Bounds on the lowest ²B₂ and ⁴A₂ levels of Li₂³⁺ beside two charges −1/2 (square, R = 0.8 bohr)

Three electrons move in the continuum around fixed point charges: Li(1), Li(2), X(1) and X(2) go round a square of side R, where R = 0.8. In atomic units Ĥ = h₁ + h₂ + h₃ + 1/r₁₂ + 1/r₁₃ + 1/r₂₃, with h = −∇²/2 − 3/r_Li(1) − 3/r_Li(2) + (1/2)/r_X(1) + (1/2)/r_X(2). Energies omit the Coulomb energy among the centres, −2·(3/2)/0.8 + (1/4)/0.8 + 9/0.8 − 2·(3/2)/1.1314 ≈ 5.161. The point group is C2v, with Li(1) at (0, 0.40, 0.11), Li(2) at (0, −0.40, 0.11), X(1) at (0, −0.40, −0.69) and X(2) at (0, 0.40, −0.69). In each of the sectors ²B₂ (transforming like y) and ⁴A₂ (transforming like xy), the levels are E₀ ≤ E₁ ≤ …, with each multiplet counted once. Enclose E₀.

Bounds are rounded outwards (lower ones and ρ down, upper ones up). Percentage gaps come from the printed numbers.

The simplest bound drops the negative charges, which only repel the electrons, and unites the other centres. With the hydrogen-like g_A = −∇²/2 − 6/r_A, h ≥ (1/2)g_Li(1) + (1/2)g_Li(2), so dropping the electrons' own repulsion and filling each g's shells gives at least −40.5 for doublets (1s² 2s) and −27 for quartets (1s 2s 2p). The states of h below −0.63 are counted by the eigenvalues above 1 of its Birman–Schwinger kernel. Expanding that in 2024 Sturmians, with a bound on the rest, shows that eigenvalue number 31 is at most 0.966, so there are only 30: 13×a₁ + 7×b₂ + 7×b₁ + 3×a₂. Gaussian orbitals |i⟩ approximate those, and 2×b₂ + a₂ + 3×a₁ + b₁ more allow for correlation. Bounds on their residuals prove h ≥ Σ eᵢ|i⟩⟨i| − 0.63(1 − P), where P projects on all 37. These are the main ones used below, with their radius about the centre of |charge|, their mean inverse distance from each kind of centre (which shows where they sit) and their e:

orbital | √⟨r²⟩ | ⟨1/r_Li(1)⟩ | ⟨1/r_X(1)⟩ | e
1a₁ | 0.589 | 2.31 | 1.06 | −8.051
1b₂ | 0.772 | 2.17 | 0.99 | −5.200
1b₁ | 1.22 | 1.02 | 0.77 | −2.901
2a₁ | 1.36 | 0.99 | 0.75 | −2.790
2b₂ | 2.2 | 0.70 | 0.50 | −1.772
1a₂ | 2.1 | 0.61 | 0.53 | −1.486
3b₂ | 2.2 | 0.57 | 0.58 | −1.403
2b₁ | 2.6 | 0.52 | 0.46 | −1.353
3b₁ | 2.7 | 0.49 | 0.47 | −1.297
4b₂ | 4.2 | 0.36 | 0.29 | −0.923
4b₁ | 3.7 | 0.33 | 0.31 | −0.802

Without repulsion a configuration has its bare energy, the sum of its e. Bazley's projection restores part of the repulsion: by Cauchy–Schwarz, 1/r₁₂ is at least the operator that is (Q r₁₂ Q)⁻¹ on a set Q of orbital pairs and 0 elsewhere. One use of it is to split Ĥ into pairs, as half the sum of hᵢ + hⱼ + 2/rᵢⱼ. Each term is then above −11.189 (³B₂) as a triplet and −13.052 (¹A₁) as a singlet. That gives (3/4)(−11.189 − 13.052) ≥ −18.181 for doublets, which have on average 3/2 pairs of each kind, and (3/2)(−11.189) ≥ −16.784 for quartets, whose three pairs are all triplets. With the three projected repulsions kept together, a state with an electron outside P is only known to lie above the other two electrons' bound plus that electron's −0.63. That is a ceiling on the bounds, at −14.514 − 0.63 = −15.144 for doublets and −12.200 − 0.63 = −12.830 for quartets. With all pairs in Q, the sectors with the lowest bounds are:

sector | lowest configuration | bare | configurations | E₀ ≥
²B₂ | (1a₁)² 1b₂ | −8.051 − 8.051 − 5.200 = −21.302 | 4288 | −17.316
²A₁ | (1a₁)² 2a₁ | −8.051 − 8.051 − 2.790 = −18.892 | 4512 | −15.763
²B₁ | (1a₁)² 1b₁ | −8.051 − 8.051 − 2.901 = −19.003 | 4144 | −15.753
²A₂ | (1a₁)² 1a₂ | −8.051 − 8.051 − 1.486 = −17.588 | 3928 | ceiling
⁴A₂ | 1a₁ 1b₂ 1b₁ | −8.051 − 5.200 − 2.901 = −16.152 | 1892 | −13.494
⁴B₂ | 1a₁ 1b₂ 2a₁ | −8.051 − 5.200 − 2.790 = −16.041 | 1982 | −13.493
⁴A₁ | 1a₁ 1b₂ 2b₂ | −8.051 − 5.200 − 1.772 = −15.023 | 1968 | −12.983
⁴B₁ | 1a₁ 1b₂ 1a₂ | −8.051 − 5.200 − 1.486 = −14.737 | 1928 | ceiling

The next bare energies in ²B₂ are (1a₁)² 2b₂ at −17.874, (1a₁)² 3b₂ at −17.505 and (1a₁)² 4b₂ at −17.025. The next bare energies in ⁴A₂ are 1a₁ 1b₂ 2b₁ at −14.604, 1a₁ 1b₂ 3b₁ at −14.548 and 1a₁ 1b₂ 4b₁ at −14.053. With Q limited to pairs of the lowest orbitals (41 s in all), the ceiling and the first two levels' bounds are:

orbitals | ²B₂ ceiling | E₀ ≥ | E₁ ≥ | ⁴A₂ ceiling | E₀ ≥ | E₁ ≥
2 | −15.318 | −17.703 | −16.461 | −12.927 | −15.199 | −13.651
3 | −15.313 | −17.698 | −16.456 | −12.927 | −13.669 | −13.651
4 | −15.302 | −17.685 | −16.445 | −12.924 | −13.665 | −13.648
6 | −15.276 | −17.625 | −16.050 | −12.905 | −13.640 | −13.629
9 | −15.276 | −17.614 | −15.570 | −12.901 | −13.625 | −13.624
13 | −15.272 | −17.608 | −15.566 | −12.901 | −13.618 | −13.074
30 | −15.260 | −17.582 | −15.409 | −12.893 | −13.602 | ceiling
33 | −15.225 | −17.460 | −15.360 | −12.850 | −13.543 | ceiling
37 | −15.144 | −17.316 | −15.274 | −12.830 | −13.494 | ceiling

For a normalized ψ of K symmetrized correlated Gaussians, λ = ⟨Ĥ⟩ is an upper bound and r = (Ĥ − λ)ψ is the residual. If λ < ρ ≤ E₁, then (Ĥ − E₀)(Ĥ − ρ) ≥ 0, which gives Temple's E₀ ≥ λ − ‖r‖²/(ρ − λ). Even with half its kinetic energy, h is certified to stay above −12.9. So with T the electrons' kinetic energy and any s > 0, Ĥ + c ≥ (T + s)/2 for c = 38.7 + s/2. Dividing the product by Ĥ + c discounts the residual's short wavelengths, and gives the weighted bound E₀ ≥ λ − μ(ρ + c)/(ρ − λ) for a certified μ ≥ 2⟨r|(T + s)⁻¹|r⟩. Both norms are rounded up far enough to cover the rounding of λ.

²B₂ has ρ = −15.274, s = 10 and c = 43.7:

K | λ | ‖r‖² | μ | Temple's bound | weighted bound | seconds
4 | −16.810 | 47.9 | 0.409 | −48.0 | −24.380 | 0.2
8 | −17.008 | 35.4 | 0.183 | −37.5 | −20.008 | 0.4
16 | −17.075 | 22.7 | 0.0667 | −29.7 | −18.128 | 1.1
32 | −17.101 | 14.6 | 0.0216 | −25.10 | −17.438 | 3.2
64 | −17.1097 | 7.62 | 0.00611 | −21.27 | −17.2044 | 13
128 | −17.1118 | 4.22 | 0.00141 | −19.41 | −17.1337 | 57
256 | −17.11235 | 2.09 | 0.000351 | −18.25 | −17.11778 | 240

In the last row ρ − λ = 1.83835, so the weighted bound subtracts 0.000351·28.426/1.83835 ≤ 0.00543.

⁴A₂ has ρ = −12.83, s = 10 and c = 43.7:

K | λ | ‖r‖² | μ | Temple's bound | weighted bound | seconds
2 | −13.045 | 50.9 | 0.531 | −249.8 | −89.287 | 0.1
4 | −13.250 | 35.3 | 0.255 | −97.3 | −31.993 | 0.3
8 | −13.377 | 25.2 | 0.105 | −59.5 | −19.303 | 1.1
16 | −13.422 | 15.1 | 0.0340 | −39.0 | −15.195 | 2.9
32 | −13.437 | 9.54 | 0.0108 | −29.2 | −13.987 | 8.4
64 | −13.442 | 4.99 | 0.00296 | −21.60 | −13.592 | 30
128 | −13.4432 | 2.79 | 0.000723 | −18.00 | −13.4796 | 120

In the last row ρ − λ = 0.6132, so the weighted bound subtracts 0.000723·30.87/0.6132 ≤ 0.0364.

Here are the lower bounds together. In brackets is each one's gap to the best upper bound, relative to the ionization energy (the ion's ground energy, from a separate trial function, less this level's upper bound: −14.413 + 17.112 = 2.699 for ²B₂) and the mean electron repulsion (2.478 for ⁴A₂).

method | ²B₂ | ⁴A₂
united positive centres | −40.5 (867%) | −27 (547%)
bare | −21.302 (155%) | −16.152 (109%)
pairs | −18.181 (40%) | −16.784 (135%)
Bazley, 37 orbitals | −17.316 (7.5%) | −13.494 (2.1%)
Temple | −18.25 (42%) | −18.00 (184%)
weighted | −17.11778 (0.20%) | −13.4796 (1.5%)
E₀ ∈ | [−17.11778, −17.11235] | [−13.4796, −13.4432]

⁴A₂ − ²B₂ is in [3.63275, 3.67458], and the first row whose bound on ⁴A₂ proves that order is "bare". The lowest doublet is ²B₂, as the same methods give ²A₁ ≥ −15.763, ²B₁ ≥ −15.753 and at least −15.144 in every other sector. With only ⁴B₂ ≥ −13.493 from Bazley's projection, this does not prove ⁴A₂ to be the lowest quartet. The last trial functions have these means, which are not bounds (Σ runs over the electrons or their pairs, and equivalent centres are averaged):

state | kinetic energy | r₁₂ | Σ1/rᵢⱼ | Σ1/r_Li(1) | Σ1/r_X(1)
²B₂ | 13.690 | 0.996 | 3.908 | 6.289 | 3.025
⁴A₂ | 12.177 | 1.48 | 2.478 | 5.128 | 2.667